Sum-rule bounds on the π polarizability of the heptatrienyl radical

The heptatrienyl radical, C₇H₉, is the planar all-trans zigzag CH₂–CH–CH–CH–CH–CH–CH₂, numbered 1 to 7 in that order. Its chain bonds lie in the yz plane at ±30° to +y, with the even atoms towards +z, and all its angles are 120°. Its bonds, and their symmetric copies, are C1–C2 = 1.36, C2–C3 = 1.43, C3–C4 = 1.40 and C–H = 1.09 Å. Ĥ is the Coulomb Hamiltonian of 7 π electrons (44 more are frozen) in 7 orbitals: π₁² π₂² π₃² π₄¹ of Hartree–Fock (ROHF) in cc-pVDZ, and the 3 virtual π combinations closest to the STO-3G space. Its rounded integrals define a finite-basis problem, not the continuum one. Energies are in Eh, with totals counted from E(ROHF) = −270.245 Eh. The spin-averaged Fock levels are π₁ −0.466 (25% on C4), π₂ −0.407 (25% each on C2 and C6), π₃ −0.324 (25% on C4), π₄ −0.096 (37% each on C3 and C5), π₅ 0.225 (26% on C4), π₆ 0.339 (25% each on C2 and C6) and π₇ 0.415 (24% on C4). Percentages are uncertified weights of orbitals on atoms and, below, of vectors in excitations i → a of the ROHF determinant (only the largest are listed).

ψ is the lowest of 392 ²A₂ states (in C₂v). An excited state n, at ω above it, has strength s = |⟨n|Y|ψ⟩|², where Y sums the electrons' coordinates. Bound α_yy = 2Σs/ω, and likewise α_zz, in atomic units, from the sums m_k = Σsωᵏ, which are expectation values in ψ, and a sharp floor under ω. Bounds are rounded outwards. Widths are taken from the printed bounds; other table entries, intermediate steps and diagnostics use unrounded values.

Y takes ψ into 392 excited ²B₁ states, as 43% π₃ → π₄, 35% π₄ → π₅ and 5.7% π₂ → π₅. The lowest (51% π₃ → π₄) has ω ≥ Δ = 0.106. Both ψ and Δ come from an untimed diagonalization, and are then verified. The sums are m₀ = 10.0212, m₁ = 2.96739, m₂ = 0.938601 and m₃ = 0.324329. Putting every ω at Δ gives Unsöld's α_yy ≤ 2m₀/Δ = 20.042/0.106 ≈ 190. The mean is a₁ = m₁/m₀ = 0.29611, so by convexity α_yy ≥ 20.042/0.29611 ≈ 67.6. With the variance b₁² = m₂/m₀ − a₁² ≈ 0.005979, the worst case is a 2×2 matrix with elements a₁, b₁ and a* that has one level at Δ. That needs a* = 0.106 + 0.005979/(0.29611 − 0.106) ≈ 0.1375, so α_yy ≤ 20.042/(0.29611 − 0.005979/0.1375) ≈ 79.4. From m₃ the true element is a₂ ≈ 0.4782, and 20.042/(0.29611 − 0.005979/0.4782) ≈ 70.6 is a lower bound again. In general the sums through m_2k fix k Lanczos steps, and α_yy = 2m₀/(a₁ − b₁²/(a₂ − b₂²/…)). As the derivatives of 1/ω alternate in sign, this is too low when cut off after a_k (Gauss), and too high when closed by the a* that puts a pole at Δ (Radau):
k | a_k | b_k | a* | α_yy ≥ | ≤ | width/middle
1 | 0.2961 | 0.07733 | 0.1375 | 67.6 | 79.4 | 16%
2 | 0.4782 | 0.2804 | 0.3368 | 70.6 | 73.8 | 4.4%
3 | 0.6616 | 0.4345 | 0.6873 | 71.7 | 73.1 | 1.9%
4 | 0.8864 | 0.4238 | 1.008 | 72.52 | 72.97 | 0.62%
5 | 1.207 | 0.4453 | 1.104 | 72.860 | 72.952 | 0.13%
6 | 1.549 | 0.6598 | 1.085 | 72.920 | 72.948 | 0.038%
7 | 1.882 | 0.8200 | 0.9494 | 72.933 | 72.945 | 0.016%

The 7 steps take 2 ms. At k = 2, Gauss puts the rounded strengths 8.83 at 0.268 and 1.19 at 0.507, and Radau 0.63 at 0.106, 9.17 at 0.299 and 0.22 at 0.706. The uncertified spectrum's main lines are 0.456 at 0.107 (51% π₃ → π₄), 7.96 at 0.285 (43% π₄ → π₅) and 0.847 at 0.310 (14% π₃² → π₄ π₅). Radau's pole at Δ gives 16% of its bound, and the real level 12% of α_yy. The upper side has 27% of the unrounded slack. The oscillator strengths sum to 2m₁ = 5.93, against 7 active electrons.

Z takes ψ into 391 excited ²A₂ states, as 37% π₁ → π₇, 30% π₂ → π₆ and 22% π₃ → π₅. The lowest (41% π₂ → π₄) has ω ≥ Δ = 0.168. Here m₀ = 1.840, so α_zz ≤ 3.679/0.168 < 22.0, and then:
k | a_k | b_k | a* | α_zz ≥ | ≤ | width/middle
1 | 0.5593 | 0.1005 | 0.1938 | 6.57 | 7.26 | 10%
2 | 0.5858 | 0.1998 | 0.2698 | 6.787 | 6.862 | 1.1%
3 | 1.015 | 0.3503 | 0.3328 | 6.803 | 6.814 | 0.16%

By each table's last row, the difference α_yy − α_zz lies in [66.119, 66.142], and its sign is settled at k = 1. At a frequency ν < 0.106, 2/ω becomes 1/(ω − ν) + 1/(ω + ν). At k = 7, the ν² coefficient of α_yy lies in [1503.5, 1512.8], and α_yy(ν) in:
ν | k = 1 | k = 2 | k = 7
0.032 | [68.4, 82.6] | [71.6, 75.7] | [74.557, 74.581]
0.064 | [71.0, 96.9] | [74.7, 83.6] | [80.93, 81.07]
0.095 | [75.4, 193.8] | [80.3, 129.0] | [111.2, 115.1]

Changing C1–C2 from 1.36 Å, with new orbitals:
C1–C2 | Δ | m₀ | a₁ | b₁ | α_yy at k = 1 | at k = 7
1.20 Å | 0.130 | 8.717 | 0.3389 | 0.101 | [51.4, 61.9] | [55.8934, 55.8993]
1.50 Å | 0.080 | 11.02 | 0.2706 | 0.0669 | [81.4, 97.0] | [88.609, 88.652]
1.60 Å | 0.064 | 11.54 | 0.2601 | 0.0640 | [88.7, 109.0] | [97.91, 98.02]

So α_yy rises at each step from 1.20 Å to 1.60 Å.